Building the Kantorovich potential of four electrons on 13 sites of a face-centred cubic lattice

A finite lattice model has four electrons, at most one per site. With coordinates in units of 1/√2, the sites are A (3,0,0), B (2,1,0), C (0,0,1), D (2,0,1), E (4,0,1), F (1,1,1), G (3,1,1), H (5,1,1), J (2,2,1), K (4,2,1), L (4,1,2), M (1,2,2), P (3,2,2). The screened pair energy 120 exp(−r/5)/r is rounded to w = 98, 64, 49, 40, 34, 30, 27, 24, 22, 20, 16 at squared distances r² = 1, 2, 3, 4, 5, 6, 7, 8, 9, 10, 13. The mean occupations are ρ = A 0.4, B 0.9, C 0.2, D 0.4, E 0.2, F 0.4, G 0.3, H 0.1, J 0.3, K 0.2, L 0.2, M 0.2, P 0.2. A plan is a mixture of configurations (lists of occupied sites) with these means, and V is the least mean repulsion of any plan. No quantum state with these occupations has less.

The pair energies are
   B  C  D  E  F  G  H  J  K  L  M  P
A 98 34 98 98 49 98 49 49 49 49 30 40
B    49 98 49 98 98 34 98 49 40 49 49
C       64 24 98 34 16 40 20 22 49 27
D          64 98 98 34 64 40 49 49 49
E             34 98 98 40 64 98 27 49
F                64 24 98 34 34 98 49
G                   64 98 98 98 49 98
H                      34 98 98 22 49
J                         64 49 98 98
K                            98 34 98
L                               34 98
M                                  64

Given any potential u on the sites, call a configuration's repulsion minus its sum of u its net energy. If c is the lowest of the 715 net energies, averaging gives V ≥ c + Σ u_i ρ_i. Start from the Fermi–Amaldi potential, 3/4 of Σ_{j≠i} w_ij ρ_j, rounded: u = A 192, B 178, C 131, D 211, E 170, F 201, G 242, H 134, J 212, K 161, L 160, M 152, P 173. The lowest is ACJL, with c = 243 − 192 − 131 − 212 − 160 = −452, so V ≥ −452 + 740.8 = 288.8.

If every lowest configuration has at most k electrons in a set S, but ρ(S) > k, raising u on S by δ gains δ(ρ(S) − k), until a fuller configuration ties. Each step scans many sets for an S with a large gain. It lists the configurations that are lowest, then one that ties with them soonest and its present net energy.
1. S = BDGKLP has ρ = 2.2 but gets 1 from ACJL. CDJL has 2 there, at 288 − 131 − 211 − 212 − 160 = −426, so δ = 26. Now u = (192, 204, 131, 237, 170, 201, 268, 134, 212, 187, 186, 152, 199), c = −478, V ≥ 320.
2. S = B has ρ = 0.9 but gets none from ACJL, CDJL. BDHP has 1 there, at 313 − 204 − 237 − 134 − 199 = −461, so δ = 17. Now u = (192, 221, 131, 237, 170, 201, 268, 134, 212, 187, 186, 152, 199), c = −478, V ≥ 335.3.
3. S = BFGJ has ρ = 1.9 but gets 1 from ACJL, BDHP, BDKM, CDJL. BCGL has 2 there, at 341 − 221 − 131 − 268 − 186 = −465, so δ = 13. Now u = (192, 234, 131, 237, 170, 214, 281, 134, 225, 187, 186, 152, 199), c = −491, V ≥ 347.
4. S = AB has ρ = 1.3 but gets at most 1 from ACJL, BCGL, BDHP, BDKM, CDJL. ABLM has 2 there, at 300 − 192 − 234 − 186 − 152 = −464, so δ = 27. Now u = (219, 261, 131, 237, 170, 214, 281, 134, 225, 187, 186, 152, 199), c = −518, V ≥ 355.1.
5. S = ABCDEFGJM has ρ = 3.3 but gets at most 3 from ABLM, ACJL, BCGL, BDHP, BDKM. ACGJ has 4 there, at 353 − 219 − 131 − 281 − 225 = −503, so δ = 15. Now u = (234, 276, 146, 252, 185, 229, 296, 134, 240, 187, 186, 167, 199), c = −563, V ≥ 359.6.
6. S = BDFGJ has ρ = 2.3 but gets at most 2 from ABLM, ACGJ, ACJL, BCGL, BDKM. BDJL has 3 there, at 398 − 276 − 252 − 240 − 186 = −556, so δ = 7. Now u = (234, 283, 146, 259, 185, 236, 303, 134, 247, 187, 186, 167, 199), c = −577, V ≥ 361.7.
7. S = AB has ρ = 1.3 but gets 1 from ACGJ, BCGL, BDJL, BDKM. ABFL has 2 there, at 368 − 234 − 283 − 236 − 186 = −571, so δ = 6. Now u = (240, 289, 146, 259, 185, 236, 303, 134, 247, 187, 186, 167, 199), c = −583, V ≥ 363.5.
8. S = ABCDEFHJM has ρ = 3.1 but gets at most 3 from ABFL, ACGJ, BCGL, BDJL, BDKM. BCEJ has 4 there, at 300 − 289 − 146 − 185 − 247 = −567, so δ = 16. Now u = (256, 305, 162, 275, 201, 252, 303, 150, 263, 187, 186, 183, 199), c = −631, V ≥ 365.1.
9. S = BGP has ρ = 1.4 but gets 1 from ABFL, ACGJ, BCEJ, BDEJ, BDHJ, BDJL, BDKM. ABFP has 2 there, at 383 − 256 − 305 − 252 − 199 = −629, so δ = 2. Now u = (256, 307, 162, 275, 201, 252, 305, 150, 263, 187, 186, 183, 201), c = −633, V ≥ 365.9.
10. S = ABCDEGHKLP has ρ = 3.1 but gets 3 from ABFL, ABFP, ACGJ, BCEJ, BDEJ, BDHJ, BDJL, BDKM, BEFP. ABCP has 4 there, at 297 − 256 − 307 − 162 − 201 = −629, so δ = 4. Now u = (260, 311, 166, 279, 205, 252, 309, 154, 263, 191, 190, 183, 205), c = −645, V ≥ 366.3.
11. S = DFG has ρ = 1.1 but gets at most 1 from ABCP, ABFL, ABFP, ACGJ, BCEJ, BCGH, BDEJ, BDHJ, BDJL, BDKM, BEFP. BFGH has 2 there, at 382 − 311 − 252 − 309 − 154 = −644, so δ = 1. Now u = (260, 311, 166, 280, 205, 253, 310, 154, 263, 191, 190, 183, 205), c = −646, V ≥ 366.4.

No set is short now, yet the lowest configurations still can't be mixed into ρ. Maximizing over all potentials at once, a linear program, gives u = (259, 321, 176, 289, 200, 263, 315, 143, 263, 193, 185, 176, 200), c = −660 and V ≥ 367. Its lowest configurations do yield a plan, which attains that bound:
probability | configuration | repulsion | sum of u
0.2 | ABFP | 98 + 49 + 40 + 98 + 49 + 49 = 383 | 1043
0.2 | BDKM | 98 + 49 + 49 + 40 + 49 + 34 = 319 | 979
0.1 | ABFL | 98 + 49 + 49 + 98 + 40 + 34 = 368 | 1028
0.1 | ACGJ | 34 + 98 + 49 + 34 + 40 + 98 = 353 | 1013
0.1 | BCEG | 49 + 49 + 98 + 24 + 34 + 98 = 352 | 1012
0.1 | BDEJ | 98 + 49 + 98 + 64 + 64 + 40 = 413 | 1073
0.1 | BDJL | 98 + 98 + 40 + 64 + 49 + 49 = 398 | 1058
0.1 | BFGH | 98 + 98 + 34 + 64 + 24 + 64 = 382 | 1042
Hence V = 0.2·383 + 0.2·319 + 0.1·368 + 0.1·353 + 0.1·352 + 0.1·413 + 0.1·398 + 0.1·382 = 367, which is 126.54 below the mean field, Σ_{i<j} w_ij ρ_i ρ_j = 493.54. Relative to that 126.54, the gap was 62% initially, 16% after step 3, 4.2% after step 6, 0.87% after step 9 and 0.47% after step 11.

A state with this density exceeds V by its mean net energy above c. The next configurations are ABCP (1 above), ABFK (1 above), BCDK (1 above), BCGJ (2 above), BEFG (2 above) and BCGK (3 above), which ties with one other. So any state with this density, quantum or classical, whose repulsion is at most 367.1 has at least 90% of its probability on the 14 lowest ones.